What does it cost to align the spins of Os⁵³⁺?

Os⁵³⁺ (vanadium-like osmium) has 23 electrons and a fixed nucleus, with H = Σᵢ(−½∇ᵢ² − 76/rᵢ) + W (continuum, nonrelativistic, atomic units), where W sums 1/rᵢⱼ over 253 pairs. Bound the lowest energy E(S) at total spin S = 1/2, 5/2, 7/2, 11/2, 13/2, 15/2, 17/2, 21/2 and 23/2, and compare it with the ground state's, E₀.

Bounds, including those on the percentage cost of full polarization, are rounded outwards (lower ones down, upper ones up). Gaps and percentages come from the printed numbers.

The Hartree–Fock determinant [Ar] 3d⁵ ⁶S gives E₀ ≤ −13794. A multiplet of spin S or more has a component with 23/2 + S electrons up and 23/2 − S down, which fill levels separately. Without W, shell n holds n² of each at −2888/n²:

S | up, by shell | down, by shell | Σ 1/(2n²) | E(S) ≥
1/2 | 1 + 4 + 7 | 1 + 4 + 6 | 49/18 | −15724
5/2 | 1 + 4 + 9 | 1 + 4 + 4 | 49/18 | −15724
7/2 | 1 + 4 + 9 + 1 | 1 + 4 + 3 | 259/96 | −15584
11/2 | 1 + 4 + 9 + 3 | 1 + 4 + 1 | 763/288 | −15303
13/2 | 1 + 4 + 9 + 4 | 1 + 4 | 21/8 | −15162
15/2 | 1 + 4 + 9 + 5 | 1 + 3 | 81/32 | −14621
17/2 | 1 + 4 + 9 + 6 | 1 + 2 | 39/16 | −14079
21/2 | 1 + 4 + 9 + 8 | 1 | 9/4 | −12996
23/2 | 1 + 4 + 9 + 9 | 0 | 57/32 | −10289

This already excludes S ≥ 21/2 for the ground state. Smearing the 23 electrons to Gaussians of width s lowers their repulsion, and their difference from a screening charge (charges q shaped like exp(−r²/a²)) has a positive Coulomb energy. Dropping that square gives Onsager's inequality W ≥ Σᵢu(rᵢ) − D, with u(r) = maxₛ[Σq erf(r/√(a² + s²))/r − 1/(√(2π)s)] and D = ΣΣqq′/√(π(a² + a′²)). That leaves independent electrons, whose lowest levels we add up. In −½∇² − 76/r + u with no condition on the spin, (q, a) = (1.6, 0.019), (5.4, 0.052), (7, 0.12), (8.9, 0.19) gives D ≤ 1885.21 and, per electron, the lower bounds 1s² −2629.68, 2s² −541.93, 2p⁶ −527.86, 3s² −207.49, 3p⁶ −201.33, 3d⁵ −190.40, so E₀ ≥ −12085.34 − 1885.21 ≥ −13971.

Refitting the screening for each S, and taking a determinant of that spin, brackets each excitation energy:

S | determinant | E(S) ≤ | E(S) ≥ | E(S) − E₀
1/2 | [Ar] 3d⁵ | −13792 | −13971 | 0 to 179
5/2 | [Ar] 3d⁵ | −13794 | −13971 | 0 to 177
7/2 | [Ne] 3s² 3p⁵ 3d⁵ 4s | −13704 | −13878 | 0 to 267
11/2 | [Ne] 3s² 3p³ 3d⁵ 4s 4p² | −13518 | −13683 | 111 to 453
13/2 | [Ne] 3s 3p³ 3d⁵ 4s 4p³ | −13419 | −13578 | 216 to 552
15/2 | 1s² 2s² 2p⁵ 3s 3p³ 3d⁵ 4s 4p³ 4d | −12993 | −13142 | 652 to 978
17/2 | 1s² 2s² 2p⁴ 3s 3p³ 3d⁵ 4s 4p³ 4d² | −12562 | −12699 | 1095 to 1409
21/2 | 1s² 2s 2p³ 3s 3p³ 3d⁵ 4s 4p³ 4d⁴ | −11671 | −11782 | 2012 to 2300
23/2 | 1s 2s 2p³ 3s 3p³ 3d⁵ 4s 4p³ 4d⁵ | −9105 | −9189 | 4605 to 4866

Here are the certificates for four of these rows. For S = 7/2, (q, a) = (1.6, 0.019), (6, 0.054), (11, 0.14), (4.4, 0.25) and D ≤ 1860.27 (the unrounded sum of self-energies near 53.8, 266, 345, 30.9 and cross terms near 189, 141, 31.7, 496, 116, 191). For S = 11/2, (q, a) = (1.7, 0.019), (5.7, 0.055), (9.8, 0.13), (5.8, 0.3) and D ≤ 1768.82 (the unrounded sum of self-energies near 60.7, 236, 295, 44.7 and cross terms near 188, 143, 37.0, 447, 122, 196). For S = 17/2, (q, a) = (1.7, 0.02), (4.3, 0.055), (9.1, 0.13), (7.9, 0.32) and D ≤ 1510.33 (the unrounded sum of self-energies near 57.6, 134, 254, 77.8 and cross terms near 141, 133, 47.3, 313, 118, 235). For S = 23/2, (q, a) = (1, 0.026), (3.1, 0.059), (7.9, 0.13), (11, 0.31) and D ≤ 1196.16 (the unrounded sum of self-energies near 15.3, 65.0, 192, 156 and cross terms near 54.3, 67.2, 39.9, 194, 122, 292). Lower bounds on the filled levels:

subshell | S = 7/2 | S = 11/2 | S = 17/2 | S = 23/2
1s | 1↑ 1↓ −2631.34 | 1↑ 1↓ −2636.69 | 1↑ 1↓ −2664.32 | 1↑ −2716.45
2s | 1↑ 1↓ −543.24 | 1↑ 1↓ −548.09 | 1↑ 1↓ −563.80 | 1↑ −586.24
2p | 3↑ 3↓ −529.19 | 3↑ 3↓ −534.28 | 3↑ 1↓ −552.11 | 3↑ −578.62
3s | 1↑ 1↓ −208.26 | 1↑ 1↓ −211.37 | 1↑ −217.66 | 1↑ −225.56
3p | 3↑ 2↓ −202.15 | 3↑ −205.44 | 3↑ −212.41 | 3↑ −221.41
3d | 5↑ −191.37 | 5↑ −195.05 | 5↑ −203.17 | 5↑ −213.34
4s | 1↑ −108.54 | 1↑ −109.81 | 1↑ −112.16 | 1↑ −114.93
4p | empty | 2↑ −107.13 | 3↑ −109.70 | 3↑ −112.80
4d | empty | empty | 2↑ −105.51 | 5↑ −108.82

So E(7/2) ≥ −12016.96 − 1860.27 ≥ −13878, E(11/2) ≥ −11913.62 − 1768.82 ≥ −13683, E(17/2) ≥ −11187.70 − 1510.33 ≥ −12699 and E(23/2) ≥ −7992.47 − 1196.16 ≥ −9189. As −13683 > −13794, every ground state of Os⁵³⁺ has S ≤ 9/2. S = 7/2 is not excluded: its determinant is 90 above the best one, but its gap is 174. Between neighbouring rows the bounds prove E(7/2) < E(11/2), E(13/2) < E(15/2), E(15/2) < E(17/2), E(17/2) < E(21/2) and E(21/2) < E(23/2).

Each gap, split by evaluating the steps in the determinant, against its exchange energy X (uncertified):

S | gap | smearing loss | dropped square | the rest | X | gap/X
1/2 | 179 | 80 | 96 | 3 | 196 | 0.91
5/2 | 177 | 80 | 95 | 2 | 198 | 0.89
7/2 | 174 | 77 | 94 | 3 | 195 | 0.89
11/2 | 165 | 72 | 90 | 3 | 192 | 0.86
13/2 | 159 | 70 | 88 | 1 | 192 | 0.83
15/2 | 149 | 65 | 81 | 3 | 185 | 0.81
17/2 | 137 | 60 | 75 | 2 | 178 | 0.77
21/2 | 111 | 48 | 62 | 1 | 172 | 0.65
23/2 | 84 | 31 | 51 | 2 | 154 | 0.55

From S = 1/2 to 23/2 the antiparallel pairs, which no Fermi hole keeps apart, go from 132 to 0, and the smearing loss from 41% to 20% of X. Full polarization costs between 33.3% and 34.9% of the total binding energy.